Casimir inequalities for the spin-3/2 Heisenberg J₁–J₄ chain

Each site n ∈ ℤ has a spin Sₙ of length 3/2 (ħ = 1), and

H = Σₙ [Sₙ·Sₙ₊₁ + Sₙ·Sₙ₊₄].

Bound the ground-state energy per site, e, in exact rationals by adding angular momenta.

Bounds are rounded outwards (lower ones down, upper ones up), but a fraction's decimal after ≈ is rounded to the nearest. The gap and percentages come from the printed bounds, and the one after “at most” is rounded up.

Averaged over n, let x = ⟨Sₙ·Sₙ₊₁⟩ and y = ⟨Sₙ·Sₙ₊₄⟩, so that e = x + y. A block here is two groups of spins, with one coupling inside each and one between them. The pairs in a group of total length A add up to [A(A + 1) − Σs(s + 1)]/2, and groups of lengths A ≥ B have a scalar product in [−B(A + 1), AB]. A block's lowest level is a linear inequality on the means, and a linear program combines these.

Single bonds give x ≥ −15/4 and y ≥ −15/4, so e ≥ −15/4 − 15/4 = −15/2 = −7.5.

Blocks of three spins:
- S₁·(S₂ + S₅) ≥ −3/2×(3 + 1), so x + y ≥ −6 (the last optimum had −15/2).
Then e = (x + y) ≥ −6. An optimal point is x = −3, y = −3.

Blocks of four spins:
- S₂·(S₁ + S₃ + S₆) ≥ −3/2×(9/2 + 1), so 2x + y ≥ −33/4 (was −9).
- S₅·(S₁ + S₄ + S₉) ≥ −3/2×(9/2 + 1), so x + 2y ≥ −33/4 (was −9).
Then e = (1/3)(2x + y) + (1/3)(x + 2y) ≥ −11/4 − 11/4 = −11/2 = −5.5. An optimal point is x = −11/4, y = −11/4.

Blocks of five spins:
- S₅·(S₁ + S₄ + S₆ + S₉) ≥ −3/2×(6 + 1), so x + y ≥ −21/4 (was −11/2).
Then e = (x + y) ≥ −21/4 = −5.25. An optimal point is x = −3, y = −9/4. Such blocks of six gain nothing in x and y alone.

Bring in the uncoupled p = ⟨Sₙ·Sₙ₊₂⟩, q = ⟨Sₙ·Sₙ₊₃⟩, r = ⟨Sₙ·Sₙ₊₅⟩ and t = ⟨Sₙ·Sₙ₊₈⟩, which must cancel in the end:
- With S₁ + S₄ + S₆ + S₉ of length 0, 1, 2, 3, 4, 5 or 6, 4 S₅·(S₁ + S₄ + S₆ + S₉) + S₁·S₄ + S₁·S₆ + S₁·S₉ + S₄·S₆ + S₄·S₉ + S₆·S₉ is at least −15/2, −33/2, −45/2, −51/2, −55/2, −57/2 or −57/2, so 8x + 8y + p + 2q + 2r + t ≥ −57/2.
- Of the 16 choices of length for S₁ + S₆ and S₃ + S₄, −4 (S₁ + S₆)·(S₃ + S₄) + S₁·S₆ + 6 S₃·S₄ is least at (0, 0), (3, 1) and (3, 2), the first giving 0 − 15/4 − 45/2 = −105/4, so 6x − 8p − 8q + r ≥ −105/4.
- S₅·(S₁ + S₉) ≥ −3/2×(3 + 1), so y ≥ −3.
- With S₁ + S₉ of length 0, 1, 2 or 3, 2 S₅·(S₁ + S₉) + S₁·S₉ is at least 0 − 15/4 = −15/4, −5 − 11/4 = −31/4, −9 − 3/4 = −39/4 or −12 + 9/4 = −39/4, so 4y + t ≥ −39/4.
- With S₁ + S₃ of length 0, 1, 2 or 3, −2 S₆·(S₁ + S₃) + S₁·S₃ is at least 0 − 15/4 = −15/4, −3 − 11/4 = −23/4, −6 − 3/4 = −27/4 or −9 + 9/4 = −27/4, so p − 2q − 2r ≥ −27/4.
- With S₁ + S₄ of length 0, 1, 2 or 3, −2 S₉·(S₁ + S₄) + S₁·S₄ is at least 0 − 15/4 = −15/4, −3 − 11/4 = −23/4, −6 − 3/4 = −27/4 or −9 + 9/4 = −27/4, so q − 2r − 2t ≥ −27/4.
Then e = (7/64)(8x + 8y + p + 2q + 2r + t) + (1/48)(6x − 8p − 8q + r) + (1/16)y + (1/64)(4y + t) + (11/192)(p − 2q − 2r) + (1/16)(q − 2r − 2t) ≥ −399/128 − 35/64 − 3/16 − 39/256 − 99/256 − 27/64 = −77/16 = −4.8125. An optimal point is x = −29/16, y = −3, p = 1/2, q = 5/3, r = 47/24, t = 9/4.

All two-group blocks of up to six among nine consecutive spins, with 8 unknowns, give e ≥ −267/56 ≈ −4.7679 from 7 inequalities, a separate certificate that is not printed. The uncoupled p, q, r and t were picked with hindsight, by trying subsets of the means in this program's certificate.

From above, take products of blocks in which two groups at full length are coupled to their least total spin. The projection theorem gives the moments, and a bond between blocks has their product. Periods of 1, 2, 3, 4 and 6 sites were searched.
- Single spins, repeated every three sites: point S₁, S₃ up and S₂ down. Then x = (−2×9/4 + 9/4)/3 = −3/4 and y = (−2×9/4 + 9/4)/3 = −3/4, so e ≤ −3/2 = −1.5.
- Pairs, repeated every two sites: couple S₁ with S₂ to a singlet, so that ⟨S₁·S₂⟩ = −15/4. Then x = (−15/4 + 0)/2 = −15/8 and y = 0, so e ≤ −15/8 = −1.875.
- Up to four spins, repeated every six sites: couple S₁ + S₆ (spin 3) with S₂ + S₅ (spin 3) to a singlet, so that, for example, ⟨S₁·S₂⟩ = −3; couple S₃ with S₄ to a singlet, so that ⟨S₃·S₄⟩ = −15/4. Then x = (−2×3 + 3×0 − 15/4)/6 = −13/8 and y = (−2×3 + 4×0)/6 = −1, so e ≤ −21/8 = −2.625.

Numerically, weighted clusters of 6 spins certify e ≥ −5.105 (0.06 s), and a matrix-product state of bond dimension 32 certifies e ≤ −4.343 (1 s). The gap between the rational bounds −267/56 (from all two-group blocks) and −21/8 is 2.14, about 49% of |e| ≈ 4.343. By the numerical bounds, the rational lower bound's own error is at most 20% of that gap.

The matrix-product state has x = −1.850, y = −2.494, p = 0.034, q = 1.489, r = 1.502 and t = 1.934 (uncertified). Its excess over −77/16, which includes its own error, is the sum of each inequality's slack times its multiplier:

inequality | slack | multiplier | product
8x + 8y + p + 2q + 2r + t ≥ −57/2 | 1.698 | 7/64 | 0.186
6x − 8p − 8q + r ≥ −105/4 | 4.468 | 1/48 | 0.093
y ≥ −3 | 0.506 | 1/16 | 0.032
4y + t ≥ −39/4 | 1.708 | 1/64 | 0.027
p − 2q − 2r ≥ −27/4 | 0.802 | 11/192 | 0.046
q − 2r − 2t ≥ −27/4 | 1.367 | 1/16 | 0.085

These products, from the rounded means, add up to 0.469.

With coupling J on the y bonds, e = x + Jy. Keep to coupled pairs. Other blocks then matter too:
- S₂·(S₁ + S₃) ≥ −3/2×(3 + 1), so x ≥ −3.

J | optimal x, y | e ≥
0 to 1 | −3, −9/4 | −3 − (9/4)J
1 to 4 | −9/4, −3 | −9/4 − 3J